A few dressed operators in place of all of T1 and T2: the valence electrons of MgAl at 4.30 Å

MgAl, with its nuclei 4.30 Å apart along z. We keep 5 electrons in 8 localized ROHF/cc-pVDZ orbitals of the doublet, and freeze the other 20. Filled in the mean field: 1 = s(Al), 2 = s(Mg). Half filled: 3 = px(Al). Empty: 4 = pz(Al), 5 = py(Al), 6 = py(Mg), 7 = px(Mg), 8 = pz(Mg).

H = Σ h_pq E_pq + ½ Σ (pq|rs)(E_pq E_rs − δ_qr E_ps), where E_pq = a_p†a_q + b_p†b_q, and a and b annihilate up and down electrons. Our bounds are for this finite model, defined by these rounded integrals, with h_pq = h_qp, (pq|rs) = (qp|rs) = (rs|pq) and all others zero. Repulsion integrals under 2 were replaced by their mean field. All energies are in millihartree.
h11 = −1261, h22 = −907, h33 = −981, h44 = −1015, h55 = −1004, h66 = −730, h77 = −731, h88 = −757, h12 = −20, h14 = 51, h18 = 22, h24 = 30, h28 = −83, h37 = 13, h48 = 30, h56 = −14
(11|11) = 349, (11|22) = 125, (11|33) = 298, (11|44) = 317, (11|55) = 315, (11|66) = 116, (11|77) = 118, (11|88) = 129, (22|22) = 278, (22|33) = 120, (22|44) = 132, (22|55) = 120, (22|66) = 254, (22|77) = 253, (22|88) = 258, (33|33) = 285, (33|44) = 266, (33|55) = 265, (33|66) = 113, (33|77) = 116, (33|88) = 123, (44|44) = 316, (44|55) = 279, (44|66) = 122, (44|77) = 123, (44|88) = 135, (55|55) = 313, (55|66) = 114, (55|77) = 114, (55|88) = 124, (66|66) = 256, (66|77) = 226, (66|88) = 229, (77|77) = 254, (77|88) = 228, (88|88) = 261
(13|13) = 62, (14|14) = 69, (15|15) = 68, (18|18) = 3, (24|24) = 6, (26|26) = 55, (27|27) = 55, (28|28) = 57, (34|34) = 17, (35|35) = 17, (37|37) = 3, (45|45) = 18, (47|47) = 2, (48|48) = 2, (67|67) = 15, (68|68) = 15, (78|78) = 15
(11|12) = 2, (11|14) = −3, (11|18) = −20, (11|24) = −21, (11|28) = 27, (11|37) = −18, (11|48) = 4, (22|14) = −23, (22|18) = 8, (22|24) = 20, (22|28) = 4, (22|37) = 10, (33|12) = 2, (33|14) = −3, (33|18) = −15, (33|24) = −16, (33|28) = 24, (33|37) = −16, (33|48) = 2, (44|12) = 3, (44|18) = −14, (44|24) = −20, (44|28) = 29, (44|37) = −13, (44|48) = 3, (55|12) = 2, (55|14) = −3, (55|18) = −17, (55|24) = −18, (55|28) = 25, (55|37) = −14, (55|48) = 3, (66|14) = −19, (66|18) = 7, (66|24) = 18, (66|28) = 2, (66|37) = 8, (77|14) = −19, (77|18) = 6, (77|24) = 18, (77|28) = 2, (77|37) = 10, (88|12) = 2, (88|14) = −25, (88|18) = 8, (88|24) = 14, (88|37) = 8
(12|14) = −8, (12|28) = 5, (13|17) = −7, (13|27) = 6, (13|38) = −4, (13|78) = 3, (14|28) = −9, (14|37) = −3, (14|56) = −2, (15|26) = 6, (15|58) = −5, (15|68) = 3, (17|27) = −2, (18|24) = 2, (18|37) = 2, (23|27) = 4, (23|34) = −2, (24|28) = −3, (24|37) = 2, (25|45) = −2, (26|45) = −3, (26|46) = 8, (26|58) = 2, (27|34) = −2, (27|38) = 2, (27|47) = 8, (28|48) = 2, (28|56) = 2, (35|57) = −2, (38|78) = 2

Can we bound the energy E of the lowest doublet to within 3 with a few well-chosen sums of cubic operators? The variational 2-RDM (two-electron reduced density matrix) lower bound, or bootstrap, is a semidefinite program. Its unknowns are the one- and two-body moments (expectation values), and it minimizes ⟨H⟩ under conditions that the true state meets. The moments that it finds, the minimizer, need not be those of any state. They can be taken real, and averaged over spin rotations and the changes of orbitals' signs that leave H unchanged. For an open shell, averaging over rotations makes the program smaller but the bound weaker. We start with the sum rules ⟨N⟩ = 5, ⟨E_pq N⟩ = 5⟨E_pq⟩ and ⟨S²⟩ = ¾, and with ⟨O†O⟩ ≥ 0 for every O that removes two electrons (the P condition), adds two (Q) or moves one (G). The three-index conditions T1 and T2 are large, so we impose them only on a few chosen operators, such as eigenvectors of their matrices at the current minimizer. Each can give a separate inequality, or a row of a small matrix, which covers their combinations too. At each step we try further conditions, shortlist them by their results, and from that list keep the cheapest that meets the target, or else the cheapest that gains at least two thirds as much as the best.

For orbital 1, say, α1 = a1†a1, β1 = b1†b1, α1′ = 1 − α1, n1 = E11, m1 = 2 − n1, q1 = n1 − 1, S1 is its spin, and z1 and s1 project on zero and single occupation. A configuration lists the number of electrons in each orbital. The upper bound comes from a truncated configuration-interaction (CI) trial state, here CI in the configurations 22100000, 20100002, 20100200, 20100020, 02102000, 02120000, 20110001, 11110001, 21010010, 00102002, 00120002 and 00102200, at −3462.05. Its main configurations, with their weights rounded down, are 22100000 89.5%, 20100002 2.4%, 20100200 2.2%, 20100020 2.0%, 02102000 1.7%, 02120000 1.6%. We build several such states with the help of full CI, which is affordable here, and pick one with a small error. Full CI also guides the search, by showing how much is left to gain. Numbers are computed in floating point unless they are called proved. Proved bounds are rounded outwards. Unproved energies and gains can be off by 1 in their last digit, as we round them so that they add up. Working uses the printed numbers, an expectation value given without working uses the unrounded moments, and a 0 may be a small number rounded.

Step 1. P, Q and G give −3475.37, which leaves a gap of 13.32. We show a few of the moments, rounded, in units of 10⁻⁴. We mostly pick ones that differ a lot from the trial state's, or that a test below depends on.
moment | meaning | trial state | minimizer
n4 | electrons in pz(Al) | 355 | 2604
q3 | excess electrons in px(Al) | −5 | −2976
s3 | px(Al) singly occupied | 9995 | 6930
z1 | s(Al) empty | 354 | 689
S1·S3 | spin correlation of s(Al) and px(Al) | 1 | 230
E84 | an electron from pz(Al) to pz(Mg) | −70 | −968
E31² | a pair from s(Al) to px(Al) | 0 | −1303
Against the trial state, the minimizer changes the terms of H that move no electrons by +23.4. Among the others, it saves most on moving a pair from s(Al) to px(Al) (−8.1), then an electron from pz(Al) to pz(Mg) (−7.3), then a pair from s(Al) to py(Al) (−4.2).

Erdahl's T1 condition is ⟨O†O + OO†⟩ ≥ 0 for any sum O of products of three annihilators. The three-body terms cancel. T2 is like T1, but for products of a creator followed by two annihilators.
We count one eigenvector for each spin multiplet, and mark the quartets with a star. T1's lowest eigenvalues are −221, −211, −185, −171, −147, −106, −102, −75, −64, −55. T2's lowest eigenvalues are −370, −347, −276, −254, −241, −217, −200, −195, −174, −173*. The lowest eigenvector of T2 begins 0.54 a1†a4b1 − 0.38 a1†b4a1 + 0.28 a2†b4a1 − 0.22 a2†a4b1 + 0.19 a1†a4b2. These terms carry 60% of its weight, and on their own give ⟨O†O + OO†⟩ = 1281, so the small terms are what makes it negative.

To find the numbered tests, we scan thousands of simple three-index inequalities at the minimizer, and pick a few that it breaks, favouring short ones with a large estimated gain.

(1) This tests a diagonal element of T2 on s(Al) and px(Al), with u = b1†a1b3, writing (u,v) for ⟨u†v + vu†⟩.
(u,u) = ⟨α1β1′β3 + α1′β1β3′⟩ = ⟨α1′ − α1′β1′ − α1′β3 + β1′β3⟩ = 709 − 689 − 409 + 256 = −133, which is impossible. The trial state gives 4.

T2′ extends T2 by letting each of its two squares add its own single annihilators, on any of the same orbitals, to O. Three sets in braces give the orbitals for each of O's three factors.
A condition's cost is its number of Lagrange multipliers: one for an equation or inequality, and r(r + 1)/2 for each spin block with r rows, which makes 6304 for P, Q and G. Its gain is the rise in the bound when we add it and solve again.
To search for good orbitals for a type of condition, we estimate the gains of many choices, solve with up to three of the most promising, and list the best. Other candidates may just take the orbitals of a numbered test. In all we solve with 12 conditions, and list 11.
condition | cost | gain
lowest T1 eigenvector | 1 | 0.21
lowest T2 eigenvector | 1 | 0.20
T2 on {1}†{1}{3} | 4 | 0.33
8 lowest T1 eigenvectors as separate inequalities | 8 | 0.64
8 lowest T2 eigenvectors as separate inequalities | 8 | 0.84
12 lowest T1 eigenvectors as separate inequalities | 12 | 0.66
16 lowest T2 eigenvectors as separate inequalities | 16 | 0.99
8 lowest T1 eigenvectors as one matrix | 36 | 0.75
8 lowest T2 eigenvectors as one matrix | 36 | 1.56
T2 on {1}†{1,2}{3,4,5} | 99 | 1.97
T2′ on the commutators [H, a_p] | 300 | 0.42
We keep the 8 lowest T2 eigenvectors as one matrix, and the gap falls to 11.76.

Step 2.
moment | meaning | trial state | minimizer
q3 | excess electrons in px(Al) | −5 | −4356
s3 | px(Al) singly occupied | 9995 | 5487
m1n4 | holes in s(Al) times electrons in pz(Al) | 673 | 1687
m1n5 | holes in s(Al) times electrons in py(Al) | 753 | 1787
E31² | a pair from s(Al) to px(Al) | 0 | −1656

T1's lowest eigenvalues are −233, −218, −148, −101, −96, −87, −73, −67, −52, −47. T2's lowest eigenvalues are −321, −274, −225, −207, −200, −184, −173, −156, −148, −145*. The lowest eigenvector of T2 begins 0.76 a1†a5b1 − 0.39 a1†b5a1 + 0.37 b1†b5b1 + 0.16 a2†b5a1 + 0.16 a5†b5a5. These terms carry 92% of its weight, and on their own give ⟨O†O + OO†⟩ = −235.

(2) This tests the amplitude for moving a pair from pz(Al) to py(Al) with the T1 operators u = a1a5b5, v = a1a4b4 and w = a2a4b4.
(u,u) = ⟨α1α5β5 + α1′α5′β5′⟩ = ⟨α1′ − α1′α5 − α1′β5 + α5β5⟩ = 671 − 377 − 517 + 190 = −33, which is already impossible
(v,v) = ⟨α1α4β4 + α1′α4′β4′⟩ = ⟨α1′ − α1′α4 − α1′β4 + α4β4⟩ = 671 − 381 − 463 + 259 = 86
(w,w) = ⟨α2α4β4 + α2′α4′β4′⟩ = ⟨α2′ − α2′α4 − α2′β4 + α4β4⟩ = 826 − 262 − 192 + 259 = 631
(u,v) = ⟨a5†b5†b4a4⟩ = 206
(u,w) = 0
(v,w) = ⟨−a2†a1 + a2†a1α4 + a2†a1β4⟩ = −54 + 95 + 147 = 188
For O = 4u − 3v + w, (O,O) = 16(−33) + 9(86) + 631 − 24(206) + 8(0) − 6(188) = −5195, which is impossible. The trial state gives 1074.

condition | cost | gain
lowest T1 eigenvector | 1 | 0.60
lowest T2 eigenvector | 1 | 1.71
(2) with any coefficients | 6 | 0.47
8 lowest T1 eigenvectors as separate inequalities | 8 | 1.73
8 lowest T2 eigenvectors as separate inequalities | 8 | 2.02
8 lowest T1 eigenvectors as one matrix | 36 | 1.78
8 lowest T2 eigenvectors as one matrix | 36 | 2.68
T1 on {1}{4,5}{3,4,5} | 42 | 1.12
15 lowest T1 eigenvectors as one matrix | 106 | 1.87
8 lowest T2 eigenvectors in one matrix with those kept | 136 | 3.07
We keep the 8 lowest T2 eigenvectors as one matrix, and the gap falls to 9.08.

Step 3.
moment | meaning | trial state | minimizer
q3 | excess electrons in px(Al) | −5 | −4274
s3 | px(Al) singly occupied | 9995 | 5611
z1 | s(Al) empty | 354 | 526
E31² | a pair from s(Al) to px(Al) | 0 | −1408
E81E14 | electrons from s(Al) to pz(Mg) and from pz(Al) to s(Al) | 0 | −111

T1's lowest eigenvalues are −102, −94, −70, −55, −54, −10, −8.4, −5.0, −2.2. T2's lowest eigenvalues are −143, −136, −131, −117, −115, −112*, −104, −104, −103*, −101. The lowest eigenvector of T2 begins 0.61 a1†a3b1 − 0.35 a1†b3a1 + 0.26 b1†b3b1 − 0.24 a1†a7b1 + 0.17 a1†a3b2. These terms carry 65% of its weight, and on their own give ⟨O†O + OO†⟩ = 65.

(3) This tests the amplitude for moving an electron from pz(Al) to pz(Mg) with the T2′ operators u = b1†a1b4, v = α1′a8 and w = β1′a8.
(u,u) = ⟨α1β1′β4 + α1′β1β4′⟩ = ⟨α1′ − α1′β1′ − α1′β4 + β1′β4⟩ = 537 − 526 − 323 + 309 = −3, which is already impossible
(v,v) = ⟨α1′α8 + α1′α8′⟩ = ⟨α1′⟩ = 537
(w,w) = ⟨β1′α8 + β1′α8′⟩ = ⟨β1′⟩ = 537
(u,v) = ⟨−a8†b1†b4a1⟩ = 30
(u,w) = ⟨a8†b1†b4a1⟩ = −30
(v,w) = ⟨α1′β1′⟩ = 526
For O = u − v + w, (O,O) = −3 + 537 + 537 − 2(30) + 2(−30) − 2(526) = −101, which is impossible. The trial state gives 16.7.

Eigenvectors halfway to the trial state are taken at the mean of its moments and the minimizer's.
We solve with 11 conditions, and list 10.
condition | cost | gain
lowest T1 eigenvector | 1 | 0.11
(3) with any coefficients | 6 | 0.08
8 lowest T1 eigenvectors as separate inequalities | 8 | 0.21
8 lowest T2 eigenvectors as separate inequalities | 8 | 0.59
9 lowest T1 eigenvectors as separate inequalities | 9 | 0.21
8 lowest T2 eigenvectors halfway to the trial state as one matrix | 24 | 0.89
8 lowest T2 eigenvectors as one matrix | 29 | 0.74
8 lowest T1 eigenvectors as one matrix | 36 | 0.23
T1 on {5}{1,2,8}{1,4,8} | 126 | 0.13
8 lowest T2 eigenvectors in one matrix with those kept | 277 | 1.40
We keep the 8 lowest T2 eigenvectors in one matrix with those kept, and the gap falls to 7.68.

Step 4.
moment | meaning | trial state | minimizer
q3 | excess electrons in px(Al) | −5 | −2933
s3 | px(Al) singly occupied | 9995 | 7004
m1n4 | holes in s(Al) times electrons in pz(Al) | 673 | 1280
S4·S5 | spin correlation of pz(Al) and py(Al) | 0 | 157
E84 | an electron from pz(Al) to pz(Mg) | −70 | −933
Against the trial state, the minimizer changes the terms of H that move no electrons by +18.2. Among the others, it saves most on moving an electron from pz(Al) to pz(Mg) (−7.1), then a pair from s(Al) to px(Al) (−6.0), then a pair from s(Al) to py(Al) (−2.5).

T1's lowest eigenvalues are −112, −97, −27, −20, −3.8, −0.8. T2's lowest eigenvalues are −139, −126, −119*, −118*, −115, −113, −99*, −97*, −94, −92. The lowest eigenvector of T2 begins 0.73 a2†a3b2 + 0.37 b2†b3b2 − 0.36 a2†b3a2 − 0.20 a8†b8a3 − 0.10 b8†b8b3. These terms carry 85% of its weight, and on their own give ⟨O†O + OO†⟩ = −27.

(4) This tests the spins and occupations of s(Al), pz(Al) and py(Al) with the T1 operators u = a1a4b5 and v = a1b4a5.
(u,u) = ⟨α1α4β5 + α1′α4′β5′⟩ = ⟨α1′ − α1′α4 − α1′β5 + α4β5⟩ = 524 − 329 − 291 + 108 = 12
(v,v) = ⟨α1β4α5 + α1′β4′α5′⟩ = ⟨α1′ − α1′β4 − α1′α5 + β4α5⟩ = 524 − 311 − 287 + 108 = 34
(u,v) = ⟨−a4†b5†b4a5⟩ = 105
For O = u − v, (O,O) = 12 + 34 − 2(105) = −164, which is impossible. The trial state gives 4.5.

We solve with 10 conditions, and list 9.
condition | cost | gain
lowest T1 eigenvector | 1 | 0.06
(4) alone | 1 | 0.07
6 lowest T1 eigenvectors as separate inequalities | 6 | 0.12
8 lowest T2 eigenvectors as separate inequalities | 8 | 0.40
16 lowest T2 eigenvectors as separate inequalities | 16 | 0.52
8 lowest T2 eigenvectors as one matrix | 20 | 0.42
6 lowest T1 eigenvectors as one matrix | 21 | 0.12
T2 on {1,2}†{1}{2,4,8} | 99 | 0.08
8 lowest T2 eigenvectors in one matrix with those kept | 393 | 0.46
We keep the 8 lowest T2 eigenvectors as separate inequalities, and the gap falls to 7.28.

Step 5.
moment | meaning | trial state | minimizer
q3 | excess electrons in px(Al) | −5 | −2800
s3 | px(Al) singly occupied | 9995 | 7149
m1n4 | holes in s(Al) times electrons in pz(Al) | 673 | 1287
m1n5 | holes in s(Al) times electrons in py(Al) | 753 | 1155
E31² | a pair from s(Al) to px(Al) | 0 | −932

T1's lowest eigenvalues are −105, −96, −5.5. T2's lowest eigenvalues are −103, −93, −85, −82*, −78, −77, −75*, −73*, −72, −71. The lowest eigenvector of T1 begins 0.79 b4a4b1 − 0.58 b5a5b1 − 0.11 b8a4b1 + 0.11 a8b4b1 − 0.06 b8b4a2. These terms carry 99% of its weight, and on their own give ⟨O†O + OO†⟩ = −97.

(5) This tests the amplitude for moving a pair from pz(Al) to py(Al) with the T1 operators u = a1a4b4 and v = a1a5b5.
(u,u) = ⟨α1α4β4 + α1′α4′β4′⟩ = ⟨α1′ − α1′α4 − α1′β4 + α4β4⟩ = 522 − 325 − 318 + 187 = 66
(v,v) = ⟨α1α5β5 + α1′α5′β5′⟩ = ⟨α1′ − α1′α5 − α1′β5 + α5β5⟩ = 522 − 286 − 292 + 228 = 172
(u,v) = ⟨a5†b5†b4a4⟩ = 202
For O = 3u − 2v, (O,O) = 9(66) + 4(172) − 12(202) = −1142, which is impossible. The trial state gives 283. Mixing in 1142/1425 ≈ 80% of the trial state would repair it, so alone it can close at most that much of the gap.

We solve with 11 conditions, and list 10.
condition | cost | gain
lowest T1 eigenvector | 1 | 0.05
(5) alone | 1 | 0.04
3 lowest T1 eigenvectors as separate inequalities | 3 | 0.07
2 lowest T1 eigenvectors halfway to the trial state as one matrix | 3 | 0.06
3 lowest T1 eigenvectors as one matrix | 6 | 0.07
8 lowest T2 eigenvectors as separate inequalities | 8 | 0.20
16 lowest T2 eigenvectors as separate inequalities | 16 | 0.33
8 lowest T2 eigenvectors as one matrix | 21 | 0.22
T2 on {1,8}†{1}{3,8} | 46 | 0.03
8 lowest T2 eigenvectors in one matrix with those kept | 564 | 0.39
We keep the 16 lowest T2 eigenvectors as separate inequalities, and the gap falls to 6.95.

Step 6.
moment | meaning | trial state | minimizer
q3 | excess electrons in px(Al) | −5 | −3182
s3 | px(Al) singly occupied | 9995 | 6757
z1 | s(Al) empty | 354 | 508
S1·S8 | spin correlation of s(Al) and pz(Mg) | −4 | −25
E31² | a pair from s(Al) to px(Al) | 0 | −1046

T1's lowest eigenvalues are −116, −102, −9.7. T2's lowest eigenvalues are −81, −64, −62, −54, −50*, −49*, −49, −48, −48*, −47*. The lowest eigenvector of T1 begins 0.84 b4a4b1 − 0.52 b5a5b1 − 0.08 b8a4b1 + 0.08 a8b4b1 − 0.05 b3a3b1. These terms carry 99% of its weight, and on their own give ⟨O†O + OO†⟩ = −108.

(6) This tests the amplitude for moving an electron from s(Al) to pz(Mg) with the T2 operators u = b1†a1a8 and v = b8†a1a8.
(u,u) = ⟨α1β1′α8 + α1′β1α8′⟩ = ⟨α1′ − α1′β1′ − α1′α8 + β1′α8⟩ = 519 − 508 − 44 + 27 = −6, which is already impossible
(v,v) = ⟨α1α8β8′ + α1′α8′β8⟩ = ⟨α8 − α1′α8 + α1′β8 − α8β8⟩ = 429 − 44 + 27 − 253 = 159
(u,v) = ⟨b8†b1α1′ − b8†b1α8⟩ = 1 − (−22) = 23
For O = 7u − v, (O,O) = 49(−6) + 159 − 14(23) = −457, which is impossible. The trial state gives 100.

We solve with 10 conditions, and list 9.
condition | cost | gain
3 lowest T1 eigenvectors as separate inequalities | 3 | 0.10
2 lowest T1 eigenvectors halfway to the trial state as one matrix | 3 | 0.09
(6) with any coefficients | 3 | 0.01
3 lowest T1 eigenvectors as one matrix | 6 | 0.10
8 lowest T2 eigenvectors as separate inequalities | 8 | 0.24
16 lowest T2 eigenvectors as separate inequalities | 16 | 0.26
8 lowest T2 eigenvectors as one matrix | 24 | 0.27
T2 on {1,8}†{1}{3,5,8} | 99 | 0.04
8 lowest T2 eigenvectors in one matrix with those kept | 1101 | 0.81
We keep the 8 lowest T2 eigenvectors in one matrix with those kept, and the gap falls to 6.14.

We stop here, at our limit of six steps.

These six additions cost 1474, and fall short of the target. Leaving out each addition in turn would lose 0.00, 0.00, 0.00, 0.00, 0.00 and 0.81. For comparison, P, Q and G would leave 11.16 with all of T1 at a cost of 15792, or 3.01 with all of T2′ at a cost of 164856.

For the member of the multiplet with Sz = S, which S₊ annihilates, instead of the average over rotations, P, Q and G alone would cost 18200 and leave an energy gap of 7.20.

For the conditions that we kept, the Lagrange multipliers write H as a constant plus terms with nonnegative expectation values (a sum-of-squares certificate, too long to print). Rounding them and the trial state, checking in exact arithmetic and rounding the result outwards proves −3468.19 ≤ E ≤ −3462.04.
Evaluating the certificate in the trial state shows where the remaining gap is, rounded so as to add up: 1.14 in P, 1.19 in Q, 1.31 in G, 0.01 in step 4's addition and 2.49 in step 6's addition. The other conditions have under 0.01 each. Full CI gives −3464.10, so 2.05 of the gap is the trial state's own error.